Low levels of a three-quarter-power potential for charmonium, bounded by tangent power laws

In the continuum in three dimensions, H = −0.625∇² + V(r), in GeV and GeV⁻¹, for two quarks of mass 1.6, with V(r) = −0.6/r^(3/4) + 0.3r^(3/4). A level (n,ℓ) has n radial nodes and angular momentum ℓ. Bound (0,0), (0,1), (1,0), (0,2), (1,1), (0,3), (1,2), (1,3) and (3,0), with errors relative to each level's kinetic energy.

Bounds are rounded outwards (lower ones down, upper ones up). Errors and gaps come from the printed numbers.

Here V′ = 0.225(2 + r^(3/2))/r^(7/4) is positive, and V″ = −0.05625(14 + r^(3/2))/r^(11/4). If V is a convex function of h(r), each tangent c + a h lies below V and bounds every level from below, by min–max. Concavity gives upper bounds. Any contact radius t is valid. The tables round the best t, and give the tangent's a and c, the level in the potential a h, and the bound that results. Errors are measured from the middle of the node count's intervals, in the last table.

For h = −1/r, rV″ + 2V′ = 0.05625(2 + 7r^(3/2))/r^(7/4) is positive, so V is convex in h. Then a = 0.45t^(1/4) + 0.225t^(7/4) and c = 0.525t^(3/4) − 0.15/t^(3/4). The Coulomb levels give E ≥ c − 0.4a²/N², with N = n + ℓ + 1. This is best where t³V′ = 0.225t^(5/4) (2 + t^(3/2)) equals 1.25N².
level | N | t | a | c | level of a h | lower | error
(0,0) | 1 | 1.4 | 0.8949 | 0.5592 | −0.3203 | 0.238 | 35%
(0,1) | 2 | 2.7 | 1.85642 | 1.03460 | −0.34463 | 0.689 | 24%
(1,0) | 2 | 2.7 | 1.85642 | 1.03460 | −0.34463 | 0.689 | 61%
(0,2) | 3 | 3.8 | 2.9553 | 1.3738 | −0.3882 | 0.985 | 18%
(1,1) | 3 | 3.8 | 2.9553 | 1.3738 | −0.3882 | 0.985 | 48%
(0,3) | 4 | 4.8 | 4.1684 | 1.6563 | −0.4344 | 1.221 | 14%
(1,2) | 4 | 4.8 | 4.1684 | 1.6563 | −0.4344 | 1.221 | 39%
(1,3) | 5 | 5.7 | 5.42643 | 1.89605 | −0.47114 | 1.424 | 33%
(3,0) | 4 | 4.8 | 4.1684 | 1.6563 | −0.4344 | 1.221 | 78%

For h = r², rV″ − V′ = −0.05625(22 + 5r^(3/2))/r^(7/4) is negative, so V is concave in h. Then a = 0.1125(2 + t^(3/2))/t^(11/4) and c = 0.1875t^(3/4) − 0.825/t^(3/4). The oscillator gives E ≤ c + M√(0.625a), with M = 4n + 2ℓ + 3. This is best where t³V′ = 0.225t^(5/4) (2 + t^(3/2)) equals 0.3125M².
level | M | t | a | c | level of a h | upper | error
(0,0) | 3 | 2.1 | 0.07375 | −0.1458 | 0.6441 | 0.499 | 40%
(0,1) | 5 | 3.3 | 0.03373 | 0.1221 | 0.7260 | 0.849 | 20%
(1,0) | 7 | 4.3 | 0.022244 | 0.2836 | 0.8254 | 1.109 | 40%
(0,2) | 7 | 4.3 | 0.022244 | 0.2836 | 0.8254 | 1.109 | 13%
(1,1) | 9 | 5.3 | 0.016283 | 0.4188 | 0.9079 | 1.327 | 29%
(0,3) | 9 | 5.3 | 0.016283 | 0.4188 | 0.9079 | 1.327 | 9.3%
(1,2) | 11 | 6.2 | 0.01299 | 0.5267 | 0.9911 | 1.518 | 22%
(1,3) | 13 | 7 | 0.0109475 | 0.6152 | 1.0753 | 1.691 | 18%
(3,0) | 15 | 7.8 | 0.0094228 | 0.6984 | 1.1511 | 1.850 | 36%

For h = r, V″ = −0.05625(14 + r^(3/2))/r^(11/4) is negative, so V is concave in h. Then a = 0.225(2 + t^(3/2))/t^(7/4) and c = 0.075t^(3/4) − 1.05/t^(3/4). By scaling, E ≤ c + 0.625ε(1.6a)^(2/3), where ε is a node-count bound for −∇² + r.
level | ε | t | a | c | level of a h | upper | error
(0,0) | 2.3382 | 1.92 | 0.33484 | −0.5214 | 0.9640 | 0.443 | 24%
(0,1) | 3.3613 | 3.1 | 0.23170 | −0.2742 | 1.0841 | 0.810 | 9.2%
(1,0) | 4.088 | 4 | 0.19887 | −0.1591 | 1.1908 | 1.032 | 22%
(0,2) | 4.2482 | 4.2 | 0.19369 | −0.13785 | 1.21591 | 1.079 | 5.3%
(1,1) | 4.8845 | 4.9 | 0.17911 | −0.0718 | 1.3270 | 1.256 | 13%
(0,3) | 5.051 | 5.1 | 0.17572 | −0.0549 | 1.3548 | 1.300 | 3.4%
(1,2) | 5.6298 | 5.8 | 0.16575 | −0.0006 | 1.4524 | 1.452 | 8.7%
(1,3) | 6.3322 | 6.7 | 0.15598 | 0.0602 | 1.5688 | 1.629 | 6.5%
(3,0) | 6.7868 | 7.3 | 0.15076 | 0.0967 | 1.6437 | 1.741 | 16%

A validated node count gives the true levels. They are shown with the gap between the best bounds above, the uncertified kinetic energy and mean radius, and the local power 1 + rV″/V′ there:
level | E between | envelope gap | ⟨T⟩ | ⟨r⟩ | power
(0,0) | 0.3595 and 0.3596 | 59% | 0.347 | 1.87 | 0.09
(0,1) | 0.7763 and 0.7764 | 33% | 0.366 | 3.11 | 0.35
(1,0) | 0.9426 and 0.9427 | 83% | 0.413 | 3.91 | 0.44
(0,2) | 1.0573 and 1.0574 | 23% | 0.408 | 4.18 | 0.47
(1,1) | 1.1991 and 1.1992 | 61% | 0.447 | 4.92 | 0.52
(0,3) | 1.2848 and 1.2849 | 18% | 0.451 | 5.15 | 0.53
(1,2) | 1.4099 and 1.4100 | 48% | 0.485 | 5.84 | 0.56
(1,3) | 1.5952 and 1.5953 | 39% | 0.523 | 6.71 | 0.60
(3,0) | 1.6515 and 1.6516 | 94% | 0.555 | 7.20 | 0.61

Of the eight steps between these levels in order of energy, the envelopes prove (0,0) < (0,1). Convexity in −1/r itself (Baumgartner–Grosse–Martin) puts (1,0) above (0,1), (1,1) above (0,2) and (1,2) above (0,3), in fact by 0.17, 0.14 and 0.13. Concavity in r² puts (1,0) below (0,2) and (1,1) below (0,3), in fact by 0.11 and 0.086.